Thermal correlation of the spin-½ Kitaev–Heisenberg model on the hyperhoneycomb lattice at T = 16

The infinite hyperhoneycomb lattice has sites A, B, C and D in each cell (x,y,z). With a bare letter meaning cell 0, the bonds of type 1 are the translates of A–B and C–D; those of type 2 are the translates of A–B(0,−1,0) and C–D(−1,0,0); those of type 3 are the translates of A–D(0,0,−1) and B–C. Each site has Pauli matrices X, Y, Z, and H is the sum of −2 XᵢXⱼ + YᵢYⱼ + ZᵢZⱼ over bonds of type 1, XᵢXⱼ − 2 YᵢYⱼ + ZᵢZⱼ over bonds of type 2 and XᵢXⱼ + YᵢYⱼ − 2 ZᵢZⱼ over bonds of type 3. Bound ⟨X₁X₂⟩, where spin 1 is on A and spin 2 is on B, in any equilibrium state at temperature T = 16 that has all of H's symmetries.

Bounds are rounded outwards (lower ones down, upper ones up), unless marked "about". Gaps come from the printed numbers.

In equilibrium no local operator a can lower the free energy, which gives the energy–entropy balance ⟨a†[H,a]⟩/T ≥ ⟨a†a⟩ ln(⟨a†a⟩/⟨aa†⟩). The right side is convex, and so at least its tangent (1 + t)⟨a†a⟩ − c⟨aa†⟩ whenever c ≥ eᵗ.

Number the nearby sites 3 = B(0,−1,0), 4 = D(0,0,−1), 5 = A(0,1,0), 6 = C. Then [H, X₁] = −2iZ₁Y₂ + 2iY₁Z₂ + 4iZ₁Y₃ + 2iY₁Z₃ − 2iZ₁Y₄ − 4iY₁Z₄ and [H, Z₁] = 4iY₁X₂ + 2iX₁Y₂ − 2iY₁X₃ − 4iX₁Y₃ − 2iY₁X₄ + 2iX₁Y₄, and so on. Symmetry, with complex conjugation, reduces the averages needed below to m₁ = ⟨X₁X₂⟩, m₂ = ⟨Y₁Y₂⟩, m₃ = ⟨Z₁Z₂⟩, m₄ = ⟨X₁X₄⟩, m₅ = ⟨Z₁Z₄⟩, m₆ = ⟨X₂X₃⟩, m₇ = ⟨X₂X₄⟩, m₈ = ⟨Y₂Y₄⟩, m₉ = ⟨Z₂Z₃⟩ and m₁₀ = ⟨Z₂Z₄⟩. Each inequality is scaled to whole numbers.

For a lower bound:
a = −Y₁Y₂ + Z₁Z₂ has ⟨a†a⟩ = 2 + 2m₁, ⟨aa†⟩ = 2 + 2m₁ and ⟨a†[H,a]⟩ = 8m₁ − 8m₂ − 4m₃ − 12m₄ + 8m₅ − 8m₆ − 8m₇, and with t = 0, c = 1 gives 2m₁ − 2m₂ − m₃ − 3m₄ + 2m₅ − 2m₆ − 2m₇ ≥ 0.
a = −iY₂ + X₁Z₂ − iY₁ + Z₁X₂ has ⟨a†a⟩ = 4 − 4m₁ + 4m₂ + 4m₃, ⟨aa†⟩ = 4 + 4m₁ + 4m₂ − 4m₃ and ⟨a†[H,a]⟩ = −24 + 40m₁ − 32m₂ − 32m₃ − 16m₄ + 16m₅ + 24m₆ + 8m₇ − 8m₈ − 8m₉ + 16m₁₀, and with t = 0, c = 1 gives −3 + 21m₁ − 4m₂ − 20m₃ − 2m₄ + 2m₅ + 3m₆ + m₇ − m₈ − m₉ + 2m₁₀ ≥ 0.
a = Z₂ − iX₁Y₂ − Z₁ has ⟨a†a⟩ = 3 − 2m₁ − 2m₂ − 2m₃, ⟨aa†⟩ = 3 + 2m₁ + 2m₂ − 2m₃ and ⟨a†[H,a]⟩ = −4 + 20m₁ − 4m₂ − 12m₄ + 8m₅ − 4m₆ + 4m₇ + 4m₈, and with t = 1/8, c = 17/15 gives −27 + 692m₁ + 512m₂ − 2m₃ − 90m₄ + 60m₅ − 30m₆ + 30m₇ + 30m₈ ≥ 0.
a = −iY₂ + X₁Z₂ + iY₁ − Z₁X₂ has ⟨a†a⟩ = 4 − 4m₁ − 4m₂ − 4m₃, ⟨aa†⟩ = 4 + 4m₁ − 4m₂ + 4m₃ and ⟨a†[H,a]⟩ = −8 + 24m₁ − 16m₄ + 16m₅ − 8m₆ + 8m₇ + 8m₈ + 8m₉ − 16m₁₀, and with t = 1/4, c = 9/7 gives −5 + 163m₁ − 2m₂ + 142m₃ − 14m₄ + 14m₅ − 7m₆ + 7m₇ + 7m₈ + 7m₉ − 14m₁₀ ≥ 0.
The positive operator (1 + X₁X₄)(1 + Y₁Y₄) gives 1 + 2m₄ − m₅ ≥ 0.
Added with weights 66, 82, 1, 12, 308, these make −25 + 4502m₁ + 28m₂ − 4m₃ − 4m₄ + 216m₅ + 64m₇ + 32m₈ + 2m₉ − 4m₁₀ ≥ 0. As no m exceeds 1 in size, m₁ ≥ −329/4502, about −0.073.

For an upper bound:
a = −iY₂ − X₁Z₂ + iY₁ + Z₁X₂ has ⟨a†a⟩ = 4 + 4m₁ − 4m₂ + 4m₃, ⟨aa†⟩ = 4 − 4m₁ − 4m₂ − 4m₃ and ⟨a†[H,a]⟩ = 8 + 24m₁ − 16m₂ − 16m₄ + 16m₅ − 24m₆ − 8m₇ + 8m₈ − 8m₉ + 16m₁₀, and with t = 1/2, c = 5/3 gives 7 − 67m₁ − 10m₂ − 76m₃ − 6m₄ + 6m₅ − 9m₆ − 3m₇ + 3m₈ − 3m₉ + 6m₁₀ ≥ 0.
a = Z₂ + iX₁Y₂ − iY₁X₂ − Z₁ has ⟨a†a⟩ = 4 + 4m₁ + 4m₂ − 4m₃, ⟨aa†⟩ = 4 − 4m₁ − 4m₂ − 4m₃ and ⟨a†[H,a]⟩ = 8 + 24m₁ − 16m₃ − 16m₄ + 16m₅ + 8m₆ − 8m₇ − 8m₈ + 8m₉ − 16m₁₀, and with t = 1/2, c = 5/3 gives 7 − 67m₁ − 76m₂ − 10m₃ − 6m₄ + 6m₅ + 3m₆ − 3m₇ − 3m₈ + 3m₉ − 6m₁₀ ≥ 0.
a = Z₂ + iX₁Y₂ + iY₁X₂ + Z₁ has ⟨a†a⟩ = 4 + 4m₁ − 4m₂ + 4m₃, ⟨aa†⟩ = 4 − 4m₁ + 4m₂ + 4m₃ and ⟨a†[H,a]⟩ = 24 + 40m₁ − 32m₂ + 16m₃ − 16m₄ + 16m₅ − 24m₆ − 8m₇ + 8m₈ − 8m₉ + 16m₁₀, and with t = 1, c = 11/4 gives 9 − 33m₁ + 34m₂ + 8m₃ − 2m₄ + 2m₅ − 3m₆ − m₇ + m₈ − m₉ + 2m₁₀ ≥ 0.
The positive operator (1 + X₁X₄)(1 + Y₁Y₄) gives 1 + 2m₄ − m₅ ≥ 0.
Added with weights 2, 17, 39, 95, these make 579 − 2560m₁ + 14m₂ − 10m₃ − 2m₄ + 97m₅ − 84m₆ − 96m₇ − 6m₈ + 6m₉ − 12m₁₀ ≥ 0. As no m exceeds 1 in size, m₁ ≤ 453/1280, about 0.354.

Imposing this for every a on k connected sites, at 12 equally spaced t up to ±0.55, with stationarity and positive density matrices on k + 1 sites, is a semidefinite program. Gaps are relative to a 14-site cluster's uncertified 0.12.
k | shapes of k sites | unknown averages | m₁ ≥ | m₁ ≤ | gap | time
1 | 1 | 5 | −1.000 | 1.000 | 1667% | 0.1 s
2 | 2 | 10 | 0.056 | 0.197 | 118% | 0.2 s
3 | 2 | 114 | 0.083 | 0.159 | 63% | 2 s

At k = 3, the range is [−0.708, 0.708] without the balance inequalities, [0.081, 0.239] with only the negative t, [0.075, 0.159] with only the positive t, and [0.082, 0.160] with four t up to ±0.45. Leaving out stationarity changes neither end by as much as 0.001. At other temperatures, with the t spaced to suit, it is [0.028, 0.034] at T = 64, [0.051, 0.072] at T = 32, [0.101, 0.349] at T = 8 and [0.072, 0.585] at T = 4.